Exactly solvable pieces for the spin-5/2 Heisenberg model on a modulated body-centred cubic lattice, J = (1, 1/4, −1)

Spins 5/2 sit on an infinite body-centred cubic lattice with a periodic pattern of couplings. Its 3D cell has six sites (A1 to A4, B1, B2), and B1(1,1,0) is B1 shifted by (1,1,0) cells. Each cell's 24 bonds form three symmetry classes:
class 1, J₁ = 1: A1–B1, A1–B1(1,1,0), A2–B2, A2–B2(1,−1,0), A3–B1, A3–B1(−1,−1,0), A4–B2(−1,0,0), A4–B2(0,−1,0) (making one-dimensional strands)
class 2, J₂ = 1/4: A1–A2, A1–A2(1,0,0), A1–A2(0,1,0), A1–A2(1,1,0), A3–A4(0,0,1), A3–A4(1,0,1), A3–A4(0,−1,1), A3–A4(1,−1,1) (making sheets)
class 3, J₃ = −1: A1–B1(1,0,0), A1–B1(0,1,0), A2–B2(1,0,0), A2–B2(0,−1,0), A3–B1(−1,0,0), A3–B1(0,−1,0), A4–B2, A4–B2(−1,−1,0) (making one-dimensional strands)
H = Σ J Sᵢ·Sⱼ counts each bond once, with ħ = 1. Bound the ground-state energy per site, e.

Decimal bounds are rounded outwards (lower ones down, upper ones up). Gaps and percentages come from the printed numbers.

Let cₖ be the mean of ⟨S·S⟩ over class k. The classes have 4/3, 4/3 and 4/3 bonds per site, so e = (4/3)c₁ + (1/3)c₂ − (4/3)c₃. An operator inequality on a small piece, averaged over its symmetry copies, constrains c₁, c₂ and c₃ in any state. Minimizing e under such constraints gives a lower bound. A piece's sites are numbered as listed, and a sum of spins shares its letter with its quantum number.

Single bonds allow −35/4 ≤ c₁, c₂, c₃ ≤ 25/4, so e ≥ −275/12, with the optimum c = (−35/4, −35/4, 25/4).

Stars.
(a) On the four-arm star {B1, A1, A3, A1(−1,−1,0), A3(1,1,0)}, K = S₂+S₃+S₄+S₅ and T = S₁+K give S₁·K = (1/2)T(T+1) − (1/2)K(K+1) − 35/8, with minimum −55/2 at (K, T) = (10, 15/2) (next −25 at (9, 13/2), then −45/2 at (8, 11/2)). Its four bonds of class 1 give 4c₁ ≥ −55/2, which the last optimum's −35 violates.
(b) On the six-arm star {A1, A2, B1, A2(1,0,0), A2(0,1,0), A2(1,1,0), B1(1,1,0)}, K = S₂+…+S₇ and T = S₁+K give S₁·K = (1/2)T(T+1) − (1/2)K(K+1) − 35/8, with minimum −40 at (K, T) = (15, 25/2) (next −75/2 at (14, 23/2), then −35 at (13, 21/2)). Its bonds 1–3, 1–7 (class 1) and 1–2, 1–4, 1–5, 1–6 (class 2) give 2c₁ + 4c₂ ≥ −40, which the last optimum's −105/2 violates.
By c₃ ≤ 25/4, (a) and (b), e = (4/3)(−c₃) + (7/24)(4c₁) + (1/12)(2c₁ + 4c₂) ≥ −25/3 − 385/48 − 10/3 = −315/16, now at c = (−55/8, −105/16, 25/4).

Complete multipartite pieces.
(c) On the square {A1, B2(1,0,0), A2(1,0,0), A2(0,1,0)} (opposite corners first), K = S₁+S₂, L = S₃+S₄ and T = K+L give K·L = (1/2)T(T+1) − (1/2)L(L+1) − (1/2)K(K+1), with minimum −30 at (K, L, T) = (5, 5, 0) (next −29 at (5, 5, 1)). Its bonds 2–3, 2–4 (class 1) and 1–3, 1–4 (class 2) give 2c₁ + 2c₂ ≥ −30, which the last optimum's −215/8 satisfies.
They gain nothing, as c = (−55/8, −105/16, 25/4) still satisfies all 13 inequalities kept for these pieces. The others aren't listed here.

Trial states give upper bounds.
Put A4, B1 and B2 down and A1, A2 and A3 up, reversing with each step along the first or second axis. Then 8 of 8, 4 of 8 and 0 of 8 bonds are antiparallel, so c = (−25/4, 0, 25/4) and e ≤ −50/3 < −16.6666.
On each antiparallel bond of class 1, with i up and j down, now apply exp(−2iθ SˣᵢSʸⱼ), and write s = sin θ, u = cos θ. These gates commute, and a partner of spin S shortens a site's mean spin by u^(2S). Summing 2S over a site's partners gives m = 10 (A1, A2, A3, A4) and 20 (B1, B2). With g = uᵐ⁻¹, a gated bond's ⟨S·S⟩ is multiplied by gᵢgⱼ + s(gᵢ + gⱼ), and any other's by u^(2S) for each partner that its ends don't share:
  c₁ = −(25/4)u²⁸ − (25/4)su⁹ − (25/4)su¹⁹
  c₂ = 0
  c₃ = (25/4)u³⁰
At s = 0.03, c ≈ (−6.54435, 0, 6.16615) and e ≤ −16.9473.

Each row keeps the pieces above it, except in the last column. Gaps run from the exact fractions above to the −16.9473 of the gated state, relative to its magnitude.
pieces added | inequalities kept for these pieces (the strongest for each left side) | e ≥ | gap | e ≥ from these and single bonds
single bonds | 6 | −22.9167 | 35% | −22.9167
stars | 20 | −19.6875 | 16% | −19.6875
complete multipartite pieces | 13 | −19.6875 | 16% | −20.8334
The last column also rests on:
  4c₁ ≥ −30, from equal weights on the square {A1, A3(1,1,0), B1, B1(1,1,0)} (opposite corners first)
  for complete multipartite pieces, e = (4/3)(−c₃) + (1/6)(2c₁ + 2c₂) + (1/4)(4c₁) ≥ −25/3 − 5 − 15/2 = −125/6
Of the inequalities kept in all rows together, 29 aren't printed above, as no bound in the table needs them.

So −19.6875 ≤ e ≤ −16.9473. The gated state leaves slack 0.0839 in c₃ ≤ 25/4, 1.3226 in (a) and 26.9113 in (b). Multiplied by 4/3, 7/24 and 1/12, that is 4%, 14% and 82% of the gap of 2.7402. With e ≤ −16.9473, single bonds and the lettered inequalities force −6.875 ≤ c₁ ≤ −4.526; −7.737 ≤ c₂ ≤ 1.659; c₃ ≥ 4.194.